Testing the harmonic approximation for a well between two plateaus

(a) A particle on the line has H = −d²/dx² + V with V = tanh⁴x + tanh³x + 20 tanh²x (ħ²/2m = 1). E₀ is its lowest energy. Let C be the estimate of E₀ from the harmonic approximation at the minimum of V. Prove or refute the claim E₀ ≥ C.
(b) As in (a), with V = tanh⁴x + 4 tanh³x + 20 tanh²x.
(c) As in (a), with V = tanh⁴x + 9 tanh³x + 20 tanh²x.

Bounds are rounded outwards (lower ones down, upper ones up), and in the proof C is rounded towards E₀. Gaps and percentages come from the rounded numbers as printed.

(a) Put t = tanh x ∈ (−1, 1), so that t′ = 1 − t² and V = t⁴ + t³ + 20t², which tends to 20 on the left and 22 on the right.

V has its least value 0 at t = 0, where its second derivative in x is 40. So C = √20 = 2√5 > 4.4721.

Take ψ = φ = sech⁴x, so that ψ′/φ = −4t. Averaging over the normalized φ², (n + 8)⟨tⁿ⁺¹⟩ = n⟨tⁿ⁻¹⟩, so ⟨t²⟩ = 1/9, ⟨t³⟩ = 0 and ⟨t⁴⟩ = 1/33. Then
  kinetic = ⟨16t²⟩ = 16/9
  potential = ⟨t⁴ + t³ + 20t²⟩ = 1/33 + 20/9 = 223/99
and E₀ ≤ 16/9 + 223/99 = 133/33 < 4.0304. That is less than C, so the claim is false.

A valid lower bound. For real W(x), integrating ‖ψ′ + Wψ‖² by parts gives H = A†A + U, with A = d/dx + W and U = V + W′ − W². As A†A ≥ 0, E₀ ≥ inf U, and a number lies under U if the difference can be written with no negative term. With W = kt² + bt + a, U = (1 − k²)t⁴ + (−2bk − 2k + 1)t³ + (−2ak − b² − b + 20)t² + (2k − 2ab)t + b − a², and inf U is largest near a = 0.0244, b = 4.02 and k = 0.0968. For W = t²/10 + 121t/30 + 1/40,
  W′ = −t³/5 − 121t²/30 + t/5 + 121/30 and W² = t⁴/100 + 121t³/150 + 29291t²/1800 + 121t/600 + 1/1600
  U = 99t⁴/100 − t³/150 − 551t²/1800 − t/600 + 19357/4800
  U − 801/200 = (99/100)(t² − t/297 − 1/6)² + (1/108)(t − 3/20)² + 521t²/35640 ≥ 0
so E₀ ≥ 801/200 = 4.005.

So 4.0050 ≤ E₀ ≤ 4.0304, a gap of 0.63% of the zero-point energy. Numerically (uncertified) E₀ ≈ 4.02854. On the same scale the lower bound misses it by 0.58%, and the upper by 0.046%. C ≈ 4.47214 lies above the numerical E₀ by 11% of that scale.

(b) Put t = tanh x ∈ (−1, 1), so that t′ = 1 − t² and V = t⁴ + 4t³ + 20t², which tends to 17 on the left and 25 on the right.

V has its least value 0 at t = 0, where its second derivative in x is 40. So C = √20 = 2√5 > 4.472.

Take ψ = φ = sech⁴x, so that ψ′/φ = −4t. Averaging over the normalized φ², (n + 8)⟨tⁿ⁺¹⟩ = n⟨tⁿ⁻¹⟩, so ⟨t²⟩ = 1/9, ⟨t³⟩ = 0 and ⟨t⁴⟩ = 1/33. Then
  kinetic = ⟨16t²⟩ = 16/9
  potential = ⟨t⁴ + 4t³ + 20t²⟩ = 1/33 + 20/9 = 223/99
and E₀ ≤ 16/9 + 223/99 = 133/33 < 4.031. That is less than C, so the claim is false.

A valid lower bound. With W = kt² + bt + a, U = (1 − k²)t⁴ + (−2bk − 2k + 4)t³ + (−2ak − b² − b + 20)t² + (2k − 2ab)t + b − a², and inf U is largest near a = 0.0984, b = 4.01 and k = 0.389. For W = 2t²/5 + 401t/100 + 1/10,
  W′ = −4t³/5 − 401t²/100 + 4t/5 + 401/100 and W² = 4t⁴/25 + 401t³/125 + 161601t²/10000 + 401t/500 + 1/100
  U = 21t⁴/25 − t³/125 − 1701t²/10000 − t/500 + 4
  U − 7181/1800 = (t − 1/3)²[(21/25)(t + 23/70)² + 151/35000] + 287t²/30000 ≥ 0
so E₀ ≥ 7181/1800 > 3.989.

So 3.989 ≤ E₀ ≤ 4.031, a gap of 1.0% of the zero-point energy. Numerically (uncertified) E₀ ≈ 4.0072. On the same scale the lower bound misses it by 0.45%, and the upper by 0.59%. C ≈ 4.4721 lies above the numerical E₀ by 12% of that scale.

(c) Put t = tanh x ∈ (−1, 1), so that t′ = 1 − t² and V = t⁴ + 9t³ + 20t², which tends to 12 on the left and 30 on the right.

V has its least value 0 at t = 0, where its second derivative in x is 40. So C = √20 = 2√5 > 4.47.

Take ψ = φ = e^(−x/2) sech⁴x, so that ψ′/φ = −4t − 1/2. Averaging over the normalized φ², (n + 8)⟨tⁿ⁺¹⟩ = n⟨tⁿ⁻¹⟩ − ⟨tⁿ⟩, so ⟨t⟩ = −1/8, ⟨t²⟩ = 1/8, ⟨t³⟩ = −3/80 and ⟨t⁴⟩ = 3/80. Then
  kinetic = ⟨16t² + 4t + 1/4⟩ = 2 − 1/2 + 1/4 = 7/4
  potential = ⟨t⁴ + 9t³ + 20t²⟩ = 3/80 − 27/80 + 5/2 = 11/5
and E₀ ≤ 7/4 + 11/5 = 79/20 = 3.95. That is less than C, so the claim is false.

A valid lower bound. With W = bt³ + at, U = −b²t⁶ + (−2ab − 3b + 1)t⁴ + 9t³ + (−a² − a + 3b + 20)t² + a, and inf U is largest near a = 3.44 and b = −0.741. For W = 7t/2 − t³,
  W′ = 3t⁴ − 13t²/2 + 7/2 and W² = t⁶ − 7t⁴ + 49t²/4
  U = −t⁶ + 11t⁴ + 9t³ + 5t²/4 + 7/2
  U − 209/64 = −t⁶ + 11t⁴ + 9t³ + 5t²/4 + 15/64 = (t + 1/2)²[3(t − 1/4)² + t²(t + 1)(2 − t) + 21t²/4] + (3/16)(t + 1) ≥ 0
so E₀ ≥ 209/64 > 3.26.

So 3.26 ≤ E₀ ≤ 3.95, a gap of 18% of the zero-point energy. Numerically (uncertified) E₀ ≈ 3.907. On the same scale the lower bound misses it by 17%, and the upper by 1.1%. C ≈ 4.472 lies above the numerical E₀ by 14% of that scale.